The best order of 8 unequal inverse-square repellers on a ring

8 classical particles move on a circle of radius 1: 2 of kind A (charge q = 1), 3 of kind B (charge q = 2) and 3 of kind C (charge q = 9). A pair at chord distance r adds qq′/r². Find the order in the ground state, and enclose its energy E₀.

Bounds, including the cost of other orders, are rounded outwards (lower ones down, upper ones up), and the closest rival's energy down and its slack up. Percentages come from the printed bounds.

Clusters first. Each pair is best off diametrically opposite, which gives AA 1 × 0.25, AB 6 × 0.5, AC 6 × 2.25, BB 3 × 1, BC 9 × 4.5, CC 3 × 20.25. So E₀ ≥ 121. The sum of a triple's three such pair energies has the minimum (certified as below) AAB 1.640 (×3), AAC 5.693 (×3), ABB 2.618 (×6), ABC 8.770 (×18), ACC 28.540 (×6), BBB 4.000 (×1), BBC 12.541 (×9), BCC 36.000 (×9), CCC 81.000 (×1). Each pair lies in 6 triples, and dividing the total by 6 gives E₀ ≥ 148.11. The 70 clusters of 4, divided by 15, give 174.05. The 56 clusters of 5, divided by 20, give 200.83.

In a fixed cyclic order a pair's angle θ stays between 0 and 2π, and with r = 2 sin(θ/2) its energy has a second derivative of at least (1/8)qq′. Under shifts δ with Σqδ = 0, the pairs' Taylor terms ½ × (1/8)qq′(δ − δ′)² add up to (35/16)Σqδ², as Σq = 35. So trial angles with net torques G (per radian) bound their whole order by E ≥ E_trial − Σ (4/35)G²/q. Take ABCBBCAC at 0, 28.77, 81.04, 133.25, 167.19, 219.5, 267.19, 314.87 degrees. For each later particle, a row gives the distance, the pair energy and the torque on that particle, each calculated from the angles.
A₁ | 0.4969, 8.1010234, 31.5857 | 1.2994, 5.3301425, 6.2364 | 1.8359, 0.5934074, 0.2565 | 1.9875, 0.5063007, 0.0568 | 1.8824, 2.5400415, −0.912 | 1.4485, 0.4766335, −0.4538 | 0.7675, 15.2801663, −36.7715
B₂ | 0.881, 23.192364, 47.2684 | 1.5812, 1.5999462, 1.2393 | 1.8698, 1.1441453, 0.4344 | 1.9912, 4.5396872, −0.4263 | 1.7457, 0.6563021, −0.3669 | 1.2022, 12.4535526, −16.5565
C₃ | 0.88, 23.241949, 47.4322 | 1.3659, 9.6477977, 10.3189 | 1.87, 23.1628044, 8.7848 | 1.9971, 2.2564932, −0.1212 | 1.7834, 25.4687658, −12.9294
B₄ | 0.5837, 11.7386532, 38.4674 | 1.3672, 9.6298204, 10.2817 | 1.8406, 0.590352, 0.251 | 1.9998, 4.5008995, −0.0636
B₅ | 0.8816, 23.1594024, 47.1596 | 1.5321, 0.8520441, 0.7149 | 1.921, 4.8778498, 1.4135
C₆ | 0.8085, 13.7674293, 31.1487 | 1.4789, 37.0340897, 33.7162
A₇ | 0.8084, 13.7728675, 31.1683
particle | G | slack
A₁ | 0.0019 | 4.1×10⁻⁷
B₂ | −0.0067 | 2.6×10⁻⁶
C₃ | 0.0195 | 4.8×10⁻⁶
B₄ | −0.0085 | 4.1×10⁻⁶
B₅ | −0.0105 | 6.3×10⁻⁶
C₆ | 0.0229 | 6.7×10⁻⁶
A₇ | 0.0044 | 2.2×10⁻⁶
C₈ | −0.023 | 6.7×10⁻⁶
The rows' pair energies sum to 32.8277153 + 43.5859974 + 83.7778101 + 26.4597251 + 28.8892963 + 50.801519 + 13.7728675. The minimum for ABCBBCAC is therefore in [280.11489, 280.11494].

trial for ABCBBCAC | lower | upper | gap/E₀
equal spacing | −290 | 295 | 209%
equilibrium rounded to 5° | 186 | 282 | 34%
equilibrium rounded to 1° | 278.9 | 280.2 | 0.46%
equilibrium rounded to 0.1° | 280.093 | 280.116 | 0.0082%
Measured from the final upper bound, the cluster bounds leave 57%, 47%, 38% and 28%.

The closest rival, ABCACBBC, taken at 0, 28.76, 81.14, 128.85, 176.56, 228.86, 262.79, 314.96, has the torques 0.004, −0.0209, −0.0076, 0.0147, −0.0341, 0.017, 0.0092, 0.0177, so it can't go below its energy less its slack, 280.1276 − 0.0001 = 280.1275. Certifying all 38 orders (up to rotation and reflection) at their equilibria, in interval arithmetic, took 0.07 s. The table has the lowest 14 and the highest two.
rank | order | spacings, each to the nearest degree | E, at least
1 | ABCBBCAC | 29, 52, 52, 34, 52, 48, 48, 45 | 280.11492
2 | ABCACBBC | 29, 52, 48, 48, 52, 34, 52, 45 | 280.1276
3 | ABCBACBC | 29, 52, 52, 29, 45, 54, 54, 45 | 280.1656
4 | ABCABCBC | 29, 52, 45, 29, 52, 54, 54, 45 | 280.1739
5 | ABCBCBAC | 29, 52, 54, 54, 52, 29, 45, 45 | 280.1852
6 | AACBBCBC | 24, 45, 52, 34, 52, 54, 54, 45 | 280.326
7 | ABACBCBC | 28, 28, 44, 54, 54, 54, 54, 44 | 280.955
8 | ABBCBCAC | 28, 33, 52, 54, 54, 48, 48, 44 | 280.981
9 | ABBCACBC | 28, 33, 52, 48, 48, 54, 54, 44 | 280.986
10 | ACACBBBC | 48, 48, 48, 52, 33, 33, 52, 48 | 281.040
11 | ABCACBCB | 27, 51, 48, 48, 54, 54, 51, 27 | 281.77
12 | AABCBCBC | 23, 27, 51, 54, 54, 54, 54, 44 | 281.88
13 | ABACBBCC | 28, 28, 44, 52, 34, 52, 78, 44 | 283.57
14 | ABBCBACC | 28, 33, 51, 52, 29, 45, 78, 44 | 283.62
37 | ABABCCCB | 26, 26, 26, 50, 78, 78, 50, 26 | 291.36
38 | AABBCCCB | 21, 26, 32, 51, 78, 78, 50, 26 | 291.83
The first equilibrium's energy is at most 280.11493. So 280.11492 ≤ E₀ ≤ 280.11493, and the ground state is ABCBBCAC. Any inequivalent order costs at least 0.012 more, about 0.0043% of E₀.